The one-dimensional soft-Coulomb model of [Li–H–H]²⁺

Three electrons on a continuous line repel by w(r) = 1/√(r² + 1), in atomic units. Fixed nuclei of charges 3, 1 and 1 at x = −2.75, 1.25 and 2.75 attract each with v(x) = −3/√((x + 2.75)² + 1) − 1/√((x − 1.25)² + 1) − 1/√((x − 2.75)² + 1). E is the lowest doublet, and E′ the lowest quartet. Nuclear repulsion is not included.

Bounds, including those on v and orbital energies, are rounded outwards (lower ones down, upper ones up). Gaps come from the printed numbers.

Cutting the line at ±11 with Neumann conditions can only lower E, and v ≥ −0.515 outside. With one, two or three electrons out there, their repulsion dropped and the rest bounded as below, the energy is at least −4.783 − 0.515 = −5.298, −2.773 − 2 × 0.515 = −3.803 or −3 × 0.515 = −1.545. So a lower bound for |x| < 11 holds on the whole line, up to −5.298.

At the nuclei, v(−2.75) = −3 − 1/√17 − 1/√31.25 = −3.421, v(1.25) = −3/√17 − 1 − 1/√3.25 = −2.282 and v(2.75) = −3/√31.25 − 1/√3.25 − 1 = −2.091. Inside the cuts, orbitals 1 to 5 have energies of at least −2.773, −2.048, −1.817, −1.461, −1.148. Dropping w gives E ≥ −2 × 2.773 − 2.048 = −7.594.

A preliminary trial state gives E ≤ −6.3. Bazley's inequality w ≥ P[P(w + c)⁻¹P]⁻¹P − c holds for any projection P and shift c > 0. If P keeps the orbital products with energy under the cutoff −6.3 + 3c, all others stay at or above −6.3, and a finite matrix gives the bound. Projected singly, the pairs in the orbitals (1,1,2), even or odd under exchange, would trade means for harmonic means:
pair | number | ⟨w⟩ | 1/⟨1/(w + 0.2)⟩ − 0.2
(1,1) even | 1 | 0.787 | 0.745
(1,2) odd | 1.5 | 0.327 − 0.019 ≈ 0.308 | 0.278
(1,2) even | 0.5 | 0.327 + 0.019 ≈ 0.346 | 0.294
First order is about −7.594 + 0.787 + 1.5 × 0.308 + 0.5 × 0.346 ≈ −6.172. The cutoff −5.7 keeps 25 doublets and gives −6.323. The best trial state's main configurations in the first eight orbitals have these uncertified weights.
orbitals | energy | in that matrix's lowest state | in the best trial state
(1,1,2) | −2 × 2.773 − 2.048 = −7.594 | 0.8142 | 0.8094
(1,1,3) | −2 × 2.773 − 1.817 = −7.363 | 0.1538 | 0.1537
(1,1,4) | −2 × 2.773 − 1.461 = −7.007 | 0.0234 | 0.0233
(1,2,4) | −2.773 − 2.048 − 1.461 = −6.282 | 0.0035 | 0.0041
(1,2,5) | −2.773 − 2.048 − 1.148 = −5.969 | 0.0016 | 0.0020
(2,3,3) | −2.048 − 2 × 1.817 = −5.682 | left out | 0.0020
(1,2,3) | −2.773 − 2.048 − 1.817 = −6.638 | 0.0020 | 0.0017
all others | – | 0.0015 | 0.0038

Rayleigh–Ritz with walls at ±11 gives upper bounds, and gaps are relative to w's effect, 1.29.
c | cutoff | Neumann states | lower | upper | gap | time
0.2 | −5.7 | 25 | −6.323 | −6.299 | 1.9% | 70 ms
0.5 | −4.8 | 75 | −6.3118 | −6.3054 | 0.50% | 80 ms
1 | −3.3 | 294 | −6.3086 | −6.3070 | 0.12% | 0.15 s
2 | −0.3 | 1477 | −6.30761 | −6.30740 | 0.016% | 2.0 s
So −6.30761 ≤ E ≤ −6.30740. Removing electrons in turn (the least spin is lowest, by Lieb–Mattis) leaves [Li–H–H]³⁺ in [−4.78286, −4.78285], costing 1.52454 to 1.52476, then [Li–H–H]⁴⁺ in [−2.77272, −2.77271], costing 2.01013 to 2.01015.

The same method encloses the other state.
state | bound without w (inside the cuts) | main orbitals and weight | lower | upper | minus E
lowest quartet | −6.638 | (1,2,3), 93% | −5.62824 | −5.62810 | [0.67916, 0.67951]

Moving the three nuclei gives:
spacings | nuclear repulsion | that plus E | E′ − E
3, 0.5 | w(0.5) + 3w(3) + 3w(3.5) = 2.6673 | [−4.21239, −4.21190] | [0.74894, 0.74965]
3.5, 1 | w(1) + 3w(3.5) + 3w(4.5) = 2.1821 | [−4.38369, −4.38320] | [0.69497, 0.69586]
4, 1.5 | w(1.5) + 3w(4) + 3w(5.5) = 1.818963 | [−4.48865, −4.48843] | [0.67916, 0.67951]
4.5, 2 | w(2) + 3w(4.5) + 3w(6.5) = 1.5542 | [−4.5371, −4.5355] | [0.67888, 0.68081]
5.5, 3 | w(3) + 3w(5.5) + 3w(8.5) = 1.2034 | [−4.5493, −4.5476] | [0.6914, 0.6943]
The total falls at each step outwards.